Gap of a frustration-free condensate with 4 modes

N bosons with annihilators a, b, c, d have the Hamiltonian H/N, where H = B₁†B₁ + B₂†B₂ + B₃†B₃ and
B₁ = ac − 4b²
B₂ = ad − 2bc
B₃ = 2bd − c²
Bound the least nonzero level Δ as N → ∞.

All bounds are rounded outwards (lower ones down, upper ones up). The percentage width comes from the printed bounds.

H is a sum of positive terms hᵢⱼ, one for each pair of particles. On monomials in the creation operators it acts by differentiation, and is an integer matrix. It conserves n(b) + 2n(c) + 3n(d). Two particles: H = [[1,−8], [−4,32]] on ac,b²; H = [[1,−2], [−2,4]] on ad,bc; H = [[4,−4], [−2,2]] on bd,c²; and H = 0 on any other pair. So a pair term has norm 33.

Upper bounds. A condensate φ on which every B vanishes has zero energy. Move one boson to an eigenvector of the weighted sum of ∇B∇Bᵀ/|φ|². That state is an eigenstate of H/N up to an error of order 1/√N, so each nonzero eigenvalue x is at least Δ. A search for condensates with low x gave these examples. By amplitudes a:b:c:d,
1:0:0:0 has [[0,0,0,0], [0,0,0,0], [0,0,1,0], [0,0,0,1]], x²(x − 1)² = 0, so Δ ≤ 1.
0:0:0:1 has [[1,0,0,0], [0,4,0,0], [0,0,0,0], [0,0,0,0]], x²(x − 1)(x − 4) = 0, so Δ ≤ 1.
1:1:4:8 has [[80,−96,−12,8], [−96,384,−120,24], [−12,−120,69,−18], [8,24,−18,5]]/82, x²(82x − 91)(82x − 447) = 0, so Δ ≤ 91/82.
2:1:2:2 has [[8,−24,0,4], [−24,96,−24,0], [0,−24,24,−12], [4,0,−12,8]]/13, x²(169x² − 1768x + 2976) = 0, so Δ ≤ (68 − 4√103)/13 ≤ 2.109.

Lower bounds. H² sums products of pair terms that coincide (≥ 0), share one particle (T) or are disjoint (R ≥ 0). If T + tR ≥ κH for n particles and some fixed t, averaging over the n-subsets of N particles gives T + tR(n − 3)/(N − 3) ≥ κH(N − 2)/(n − 2). For large N the left side is at most H², so Δ ≥ κ/(n − 2). For n = 3, κ is the least generalized eigenvalue away from the zero mode. On the classes of connected states on which H acts:
a²c,ab²: H = [[2,−8], [−8,32]], T = [[2,−8], [−8,32]], κ = 1
a²d,abc,b³: H = [[2,−2,0], [−4,5,−24], [0,−4,96]], T = [[2,−4,48], [−8,76,−1632], [16,−272,6144]], κ² − 65κ + 60 = 0, κ = (65 − √3985)/2
abd,ac²,b²c: H = [[5,−4,−4], [−2,4,−8], [−2,−8,40]], T = [[12,20,−128], [10,10,−80], [−64,−80,576]], 6κ² − 89κ − 40 = 0, κ = (89 − √8881)/12
acd,b²d,bc²: H = [[2,−8,−4], [−4,40,−4], [−2,−4,10]], T = [[6,−56,4], [−28,544,−160], [2,−160,72]], 3κ² − 55κ + 106 = 0, κ = (55 − √1753)/6
ad²,bcd,c³: H = [[2,−2,0], [−4,8,−12], [0,−2,6]], T = [[2,−10,24], [−20,52,−96], [8,−16,24]], κ² − 5κ − 12 = 0, κ = (5 − √73)/2
bd²,c²d: H = [[8,−4], [−4,2]], T = [[32,−16], [−16,8]], κ = 4
That proves nothing.
For n = 4, t = 1, κ is the least generalized eigenvalue away from the zero mode. On the classes of connected states on which H acts:
a³c,a²b²: H = [[3,−8], [−12,32]], T + R = [[6,−16], [−24,64]], κ = 2
a³d,a²bc,ab³: H = [[3,−2,0], [−6,6,−24], [0,−8,96]], T + R = [[6,−8,48], [−24,154,−1656], [48,−552,6240]], κ² − 67κ + 122 = 0, κ = (67 − √4001)/2
a²bd,a²c²,ab²c,b⁴: H = [[6,−4,−4,0], [−2,6,−8,0], [−4,−16,41,−48], [0,0,−4,192]], T + R = [[26,40,−136,192], [20,28,−104,384], [−136,−208,888,−9600], [16,64,−800,30720]], 7κ³ − 1241κ² + 19062κ + 3184 = 0, κ = −0.1653
a²cd,ab²d,abc²,b³c: H = [[4,−8,−4,0], [−8,41,−4,−6], [−4,−4,12,−24], [0,−2,−8,108]], T + R = [[20,−80,−12,144], [−80,664,−108,−768], [−12,−108,250,−2064], [48,−256,−688,8640]], 28κ³ − 2847κ² + 50055κ − 147968 = 0, κ = 3.711
a²d²,abcd,ac³,b³d,b²c²: H = [[4,−2,0,0,0], [−8,10,−12,−24,−8], [0,−2,9,0,−8], [0,−4,0,108,−4], [0,−2,−12,−6,50]], T + R = [[12,−18,24,48,16], [−72,170,−60,−1992,−248], [16,−10,66,96,−192], [32,−332,96,8544,−576], [16,−62,−288,−864,1488]], 11κ⁴ − 1270κ³ + 33549κ² − 167290κ − 141672 = 0, κ = −0.7354
abd²,ac²d,b²cd,bc³: H = [[10,−4,−4,0], [−4,5,−8,−6], [−4,−8,48,−12], [0,−2,−4,18]], T + R = [[74,−4,−180,72], [−4,34,−120,−12], [−180,−120,1288,−672], [24,−4,−224,288]], 41κ³ − 1815κ² + 19254κ − 55000 = 0, κ = 4.771
acd²,b²d²,bc²d,c⁴: H = [[3,−8,−4,0], [−4,48,−4,0], [−4,−8,14,−24], [0,0,−2,12]], T + R = [[14,−112,−16,96], [−56,1216,−208,96], [−16,−416,216,−480], [8,16,−40,120]], 7κ³ − 284κ² + 2532κ − 848 = 0, κ = 0.3484
ad³,bcd²,c³d: H = [[3,−2,0], [−6,12,−12], [0,−4,6]], T + R = [[6,−20,24], [−60,136,−144], [24,−48,48]], κ² − 10κ − 16 = 0, κ = 5 − √41
bd³,c²d²: H = [[12,−4], [−6,2]], T + R = [[96,−32], [−48,16]], κ = 8
That proves nothing.

Lower bounds on Δ as n grows. Knabe's version uses only the n-particle gap ε and the pair term's norm, and the other columns are κ/(n − 2):
n | largest matrix | gap ε of H ≥ | Knabe (ε − 33)/(n − 2) | t = 0 | t = 1 | t = 100 | seconds
3 | 3 | 3.527 | none | fails (≈ −1.8) | fails (≈ −1.8) | fails (≈ −1.8) | 0.02
4 | 5 | 3.847 | none | fails (≈ −0.70) | fails (≈ −0.70) | fails (≈ −0.70) | 0.02
5 | 6 | 4.455 | none | fails (≈ −0.25) | fails (≈ −0.25) | fails (≈ −0.25) | 0.03
7 | 10 | 6 | none | 0.165 | 0.165 | 0.165 | 0.1
10 | 18 | 8.64 | none | 0.373 | 0.373 | 0.373 | 0.2
15 | 36 | 13.34 | none | 0.560 | 0.562 | 0.566 | 0.5
25 | 91 | 22.67 | none | 0.711 | 0.719 | 0.730 | 1

So 0.730 ≤ Δ ≤ 1, a width of 27% of the upper bound. A worst state (uncertified) at n = 25, t = 100 has mean composition 4:<1:9:87%, against 0:0:0:100% for the nearest tied best condensate above.